Delsarte–Yudin bounds for 52 axes on ℝP¹² with the Gaussian core exp(−6r²)

N = 52 undirected axes in ℝ¹³ act as classical particles. Two at an angle θ have the distance r = sin θ. The energy E sums exp(−6r²) over all 1326 pairs, and E₀ is its minimum.

Bounds are rounded outwards (lower ones down, upper ones up). Gaps come from the printed bounds.

With t = cos²θ, a pair has f(t) = exp(6t − 6). The zonal polynomials of ℝP¹² are P₁ = (13t − 1)/12, P₂ = (85t² − 30t + 1)/56, P₃ = (2261t³ − 1615t² + 255t − 5)/896, P₄ = (10925t⁴ − 12236t³ + 3990t² − 380t + 5)/2304, … By the addition theorem, each structure factor S_k = 1 + (1/26) Σ_pairs P_k(t) is a sum of squares. For h = Σ c_k P_k,
E = 1352 c₀ − 26 h(1) + Σ_pairs (f − h) + 26 Σ_(k≥1) c_k S_k,
so E₀ ≥ 1352 c₀ − 26 h(1) if h ≤ f and c₁, c₂, … ≥ 0.

Where should h touch f? The uniform moments are ⟨t^j⟩ = 1/13, 1/65, … If S₁ to S_m vanished, a particle's 51 partners would have Σ t^j = 52⟨t^j⟩ − 1 = 3, −1/5, … up to j = m. Rule m, the Gauss or Radau quadrature for these sums, puts w partners at each root t of a polynomial. As f's derivatives are nonnegative, its Hermite interpolant there is an h ≤ f. Each has c_k ≥ 0, and proves E₀ ≥ 26 Σ w f. The last column is the rule's own 1 + Σ w P_(m+1)(t), which no real configuration can make negative. All entries are calculated from the unrounded t and w.
m | polynomial | t (w) | f(t) | lower bound | S_(m+1)
1 | 17t − 1 | 1/17 (51) | 0.003528 | 4.6779 | 0.57
At m = 2, the rule has a root outside (0, 1). Rule 1 has S₃ = 1.3, S₄ = 0.87, S₅ = 1.1, S₆ = 0.98, S₇ = 1.0, and nothing negative up to k = 12, so by duality those degrees add nothing.

The tangent at t = 0.05 is, to 7 decimals,
h = 0.003346 + 0.0200758(t − 0.05)
= 0.0023422 + 0.0200758t
= 0.0038865 + 0.0185315 P₁.
Here f − h = (t − 0.05)² f⁽²⁾(ξ)/2 ≥ 0, h(1) = 0.022418 and E₀ ≥ 4.671.

The best of 1000 numerical descents has, numerically, 52 inequivalent sites, with t from 2×10⁻⁵ to 0.124. Its verified energy gives 4.6779 ≤ E₀ ≤ 4.7272. Random positions average 6.824, so the correlation energy (the amount that the upper bound saves) is 2.097. Relative to the correlation energy, the gap is 2.4% at degree 1.

Of the remaining gap of 0.0493, Σ (f − h) supplies 96.1% (all shares are uncertified, and from unrounded values). Here the trial's pairs are assigned to the relaxed optimum's nearest shell in t:
r | partners, relaxed | partners, trial | share of gap
0.970 | 51.0 | 51 | 96.1%
The S_k supply 3.9%. Forbidding P_k at degree 1 adds the last column to the relative gap. A 0 means zero within the solvers' tolerance.
k | c_k | relaxed S_k | trial S_k | share of gap | loss
1 | 0.0195 | 0 | 0.0038 | 3.9% | 66%

No slack term can exceed the gap, so a ground state has every r ≥ 0.67 (by interval bounds on the last f − h; the trial's least is 0.936) and S₁ ≤ 0.0493/(26c₁) ≤ 0.098.